Ground-state bootstrap of a double well coupled to a harmonic mode

On the whole of ℝ², with ħ = 1, H = ½(p_x² + p_y²) + V and
  V = 0.25(x² − 1)² − x + (y − x²/2)².
Bound the ground energy E₀ on both sides.

Bounds, including derived ones, are rounded outwards (lower ones down, upper ones up). Widths, growth factors and percentages come from the printed numbers, and keep two significant digits.

Expanded, V = 0.5x⁴ − x²y − 0.5x² + y² − x + 0.25. The partial derivatives of V are
  V_x = 2x³ − 2xy − x − 1
  V_y = −x² + 2y
Stationarity, ⟨[H, O]⟩ = 0, gives
  O = xp_x: ⟨p_x²⟩ = 2⟨x⁴⟩ − 2⟨x²y⟩ − ⟨x²⟩ − ⟨x⟩
  O = yp_y: ⟨p_y²⟩ = −⟨x²y⟩ + 2⟨y²⟩
  O = p_x: 2⟨x³⟩ − 2⟨xy⟩ − ⟨x⟩ − 1 = 0
  O = p_y: −⟨x²⟩ + 2⟨y⟩ = 0
So E₀ = ⟨ε⟩, with ε = 1.5x⁴ − 2.5x²y − x² + 2y² − 1.5x + 0.25.

Every state has ⟨O†O⟩ ≥ 0, and the ground state also has ⟨O†[H, O]⟩ ≥ 0, as O cannot lower its energy. For O = ∂_x + W, with a polynomial W, these are ⟨P⟩ ≥ 0 and ⟨N⟩ ≥ 0, where
  P = xV_x + W² − W_x, N = ½V_xx − 2WV_x + 0.5|∇W|², and likewise in the other variables.

From below:
  O = ∂_x − 0.746 + 0.071x − 0.585y + 0.916x²: P₁ = 2.839056x⁴ + 0.130072x³ − 3.07172x²y − 2.361631x² − 0.08307xy + 0.342225y² − 2.937932x + 0.87282y + 0.485516
  O = ∂_y − 0.339 + 0.033x + 1.29y − 0.361x²: P₂ = 0.130321x⁴ − 0.023826x³ − 1.93138x²y + 0.245847x² + 0.08514xy + 3.6641y² − 0.022374x − 0.87462y − 1.175079
  ε − 0.5P₁ − 0.499P₂ = 0.015441821x⁴ − 0.053146826x³ − 0.00038138x²y + 0.058137847x² − 0.00094986xy + 0.0005016y² − 0.019869374x + 0.00002538y + 0.593606421
This equals 0.59 + vᵀGv, where the positive pivots of G's Gaussian elimination show that it is a sum of squares:
  v = (y, x², x, 1), G = [0.0005016, −0.00019069, −0.00047493, 0.00001269; −0.00019069, 0.015441821, −0.026573413, 0.005; −0.00047493, −0.026573413, 0.048137847, −0.009934687; 0.00001269, 0.005, −0.009934687, 0.003606421], pivots ≈ 5.0×10⁻⁴, 0.015, 0.0011, 6.6×10⁻⁴
Hence E₀ ≥ 0.59.

From above:
  O = ∂_x + 1.4 + 0.78x + 0.05y − 1.3x² − 0.51xy + 0.51x³: P₃ = 0.2601x⁶ − 1.326x⁵ − 0.5202x⁴y + 4.4856x⁴ + 1.377x³y + 0.2601x²y² − 0.6x³ − 2.9256x²y − 0.051xy² − 5.5616x² − 1.35xy + 0.0025y² + 3.784x + 0.65y + 1.18
  O = ∂_x + 2.3x − 0.1y − 0.03x² − 0.04xy + 0.04x³: N₄ = −0.16x⁶ + 0.12x⁵ + 0.32x⁴y − 9.1128x⁴ + 0.28x³y − 0.16x²y² + 0.0128x³ + 9.1152x²y − 0.4xy² + 7.8186x² − 0.2776xy + 0.0008y² + 4.466x − 1.292y + 2.15
  O = ∂_y + 0.16 + 0.11x + 1.4y − 0.82x²: P₅ = 0.6724x⁴ − 0.1804x³ − 3.296x²y − 0.2503x² + 0.308xy + 3.96y² + 0.0352x + 0.448y − 1.3744
  O = ∂_y − 0.33x + 1.4y − 0.07x² − 0.07xy + 0.07x³: N₆ = 0.14x⁵ − 0.11795x⁴ − 0.42x³y − 0.6894x³ + 3.0653x²y + 0.28xy² − 0.05705x² + 1.3298xy − 5.59755y² − 0.0518x + 0.0231y + 2.03445
  −ε − 0.0985P₃ − 0.281N₄ − 0.61P₅ − 0.832N₆ − 0.608V_x + 0.045V_y = 0.01934015x⁶ − 0.019589x⁵ − 0.0386803x⁴y + 0.3068356x⁴ + 0.1351255x³y + 0.01934015x²y² − 0.476872x³ − 0.3129692x²y − 0.1155365xy² − 0.4940604x² + 0.132707xy + 0.24109055y² + 0.5019556x + 0.0965278y − 1.2166584
This equals −1.65 + vᵀGv:
  v = (x³ − xy, y, x², x, 1), G = [0.01934015, 0.05776825, −0.0097945, −0.019, −0.032; 0.05776825, 0.24109055, −0.1754846, 0.0343535, 0.0482639; −0.0097945, −0.1754846, 0.3448356, −0.206436, −0.33; −0.019, 0.0343535, −0.206436, 0.1659396, 0.2509778; −0.032, 0.0482639, −0.33, 0.2509778, 0.4333416], pivots ≈ 0.019, 0.069, 0.028, 0.0093, 0.023
Hence E₀ ≤ 1.65.

Give weight 1 to x and weight 2 to y and each momentum. Both conditions, for all O up to a total weight, and stationarity, for products of two such O, form a semidefinite program in the moments. Its least and greatest ⟨H⟩ bound E₀, and its duals are checked exactly. The width between the bounds is relative to the zero-point energy, E₀ − min V ≈ 1.81.

constraints | free moments | lower | upper | width | seconds
⟨V⟩ with position moments only | 8 | −1.1823 | none | — | 0.01
weight 2, without ⟨O†[H, O]⟩ ≥ 0 | 6 | 0.591 | none | — | 0.01
weight 2 (6 operators) | 7 | 0.591 | 1.48 | 0.49 | 0.02
weight 3 (10 operators) | 15 | 0.6207 | 0.663 | 0.023 | 0.03
weight 4 (20 operators) | 24 | 0.627432 | 0.627534 | 5.6×10⁻⁵ | 0.1
weight 5 (30 operators) | 42 | 0.62745391 | 0.62745489 | 5.4×10⁻⁷ | 0.4
weight 6 (50 operators) | 55 | 0.62745438 | 0.62745439 | 5.5×10⁻⁹ | 2

Trial states give E₀ ≤ 0.726 (Hartree product) and E₀ ≤ 0.62745439 (44 oscillator states a variable). The bootstrap's upper bound passes the first at weight 3.

With constraints left out at weight 4, each bound's distance from the opposite end of the best interval, [0.62745438, 0.62745439], grows by the factor in brackets:

restriction | lower | upper
momenta appear in no product | 0.6188 (×390) | 1.41 (×9800)
no product of two momenta | 0.62722 (×10) | 0.62780 (×4.3)
no O above weight 2 mixes variables | 0.6237 (×170) | 0.643 (×200)
⟨O†[H, O]⟩ ≥ 0 only to weight 3, stationarity kept | 0.6228 (×210) | 0.650 (×280)
no O of weight 4 acts on x | 0.6212 (×280) | 0.656 (×360)

The same constraints bound other means. The further columns are uncertified.

mean of | certified at weight 4 | a loose optimum at weight 2, without ⟨O†[H, O]⟩ ≥ 0 | Hartree product state
x | [0.94721, 0.94758] | 0.86 | 0.91
y | [0.60906, 0.60929] | 0.55 | 0.56
x² | [1.21813, 1.21858] | 1.10 | 1.12
y² | [0.81047, 0.81066] | 0.77 | 0.67
xy | [0.70245, 0.70265] | 0.64 | 0.51
x⁴ | [2.5536, 2.5547] | 2.27 | 2.13
p_x² | [0.99394, 0.99450] | 0.82 | 0.97

The covariance of x and y is in [0.12509, 0.12575], so they are correlated. A Gaussian with variances 0.23 and 0.35, centred at (0.95, 0.56), gives E₀ ≤ 0.774, above the best upper bound by 8.1% of the zero-point energy. The harmonic approximation min V + ½Σω, with min V ≈ −1.182 and ω ≈ 0.98, 2.97, gives 0.793, which is provably too high.